Band bottom of a square array of quantum dots with plane group p4mm

A particle in the infinite continuum has H = −∇²/(4π²) + V. The cell is spanned by perpendicular vectors of length 1. With centres in fractional coordinates, V = −1 in a square of side 0.56 (parallel to the axes) centred at (1/2, 1/2); and V = 0 elsewhere. Bound its least energy E₀.

Bounds are rounded outwards (lower ones down, upper ones up), and each term in a sum's upper bound is rounded up. Percentage widths come from the printed numbers.

The squares fill f = 0.56² ≈ 0.3136 of the cell. So ⟨V⟩ ≈ −0.3136, its variance is σ² ≈ 0.215255, and −1 ≤ E₀ ≤ −0.313. Wave vectors are listed in the reciprocal basis, so exp(2πi G·r) is periodic for integers G = (h, j), and |G|² = h² + j². The ground state is periodic, and every wave but the constant has kinetic energy t = |G|² ≥ 1. Temple's bound is ⟨V⟩ − σ²/(1 − 1 − ⟨V⟩) ≥ −1.000, no better than min V. Capping all those t at 1 lowers H to 1 + V minus the projector on the constant. So E is a lower bound if 1 + V − E is positive, with harmonic mean at least 1. At E = −0.561 that mean is 1/(0.3136/0.561 + 0.6864/1.561) ≈ 1.0013.

The Fourier coefficients are V(G) = V f F S, where F is the product of sin x/x at x = π × side × each Cartesian component of G, and S is the mean of exp(−2πi G·r) over the centres. Let w sum |V(G)|² over a set of equivalent G, so that by Parseval the w total σ². Off the constant, H ≥ t − 1, so by the Schur complement any E below 0 with Σ w/(t − 1 − E) ≤ ⟨V⟩ − E is a lower bound. Try E = −0.563, with F and w calculated from unrounded values:

G | count | t | F | S | w | w/(t − 0.437) ≤
(1, 0) | 4 | 1 | 0.558 | −1 | 0.12263 | 0.2179
(1, 1) | 4 | 2 | 0.312 | 1 | 0.03823 | 0.0245
(2, 0) | 4 | 4 | −0.105 | 1 | 0.00431 | 0.0013
(2, 1) | 8 | 5 | −0.058 | −1 | 0.00268 | 0.0006
(2, 2) | 4 | 8 | 0.011 | 1 | 4.71×10⁻⁵ | 0.0001
(3, 0) | 4 | 9 | −0.160 | −1 | 0.0101 | 0.0012
(3, 1) | 8 | 10 | −0.089 | 1 | 0.00628 | 0.0007
(3, 2) | 8 | 13 | 0.017 | −1 | 0.000220 | 0.0001

The remaining 0.0308, or 14% of σ², has t ≥ 16 and adds at most 0.0020. The total, 0.2484, is under ⟨V⟩ − E ≥ 0.2493, so E₀ ≥ −0.563, which is worse than −0.561.

Now keep all waves below t = Λ, and write [g] for a function's matrix in them. Schur's bound subtracts ([V²] − [V]²)/(Λ − 1 − E) from [V]. Capping the kinetic energy at Λ replaces [V] by [1/(Λ + V − E)]⁻¹ − Λ + E, since a positive g is at least [1/g]⁻¹. Either way, E is a lower bound if t plus that matrix has no eigenvalue below E.

waves | Λ | Ritz (upper) | Schur | capped | width/(⟨V⟩ − E₀) | time
1 | 1 | −0.31 | −0.65 | −0.57 | 154% | 4 ms
9 | 4 | −0.479 | −0.496 | −0.494 | 8.9% | 4 ms
21 | 8 | −0.4795 | −0.4870 | −0.4864 | 4.1% | 4 ms
69 | 25 | −0.4822 | −0.4834 | −0.4834 | 0.71% | 12 ms
193 | 64 | −0.48258 | −0.48286 | −0.48286 | 0.17% | 54 ms
593 | 193 | −0.482678 | −0.482725 | −0.482725 | 0.028% | 0.7 s

So −0.482725 ≤ E₀ ≤ −0.482678. From 69 waves on, the width falls about as Λ^−1.6. The Ritz state has kinetic energy 0.17, and 65% of its weight in the squares, which fill 31%.

Second-order perturbation theory has Σw/t ≈ 0.1226 + 0.0191 + 0.0011 + 0.0005 + 6×10⁻⁶ + 0.0011 + 0.0006 + 2×10⁻⁵, plus at most 0.0020. Its energy, in [−0.461, −0.458], is provably too high.

At other strengths:

V scaled by | ⟨V⟩ | capped, one wave | E₀ from 193 waves
−1 | 0.314 | 0.171 | [0.2060, 0.2063]
0.25 | −0.078 | −0.094 | [−0.0882, −0.0880]
1 | −0.314 | −0.561 | [−0.48286, −0.48258]
4 | −1.254 | −3.373 | [−3.0529, −3.0505]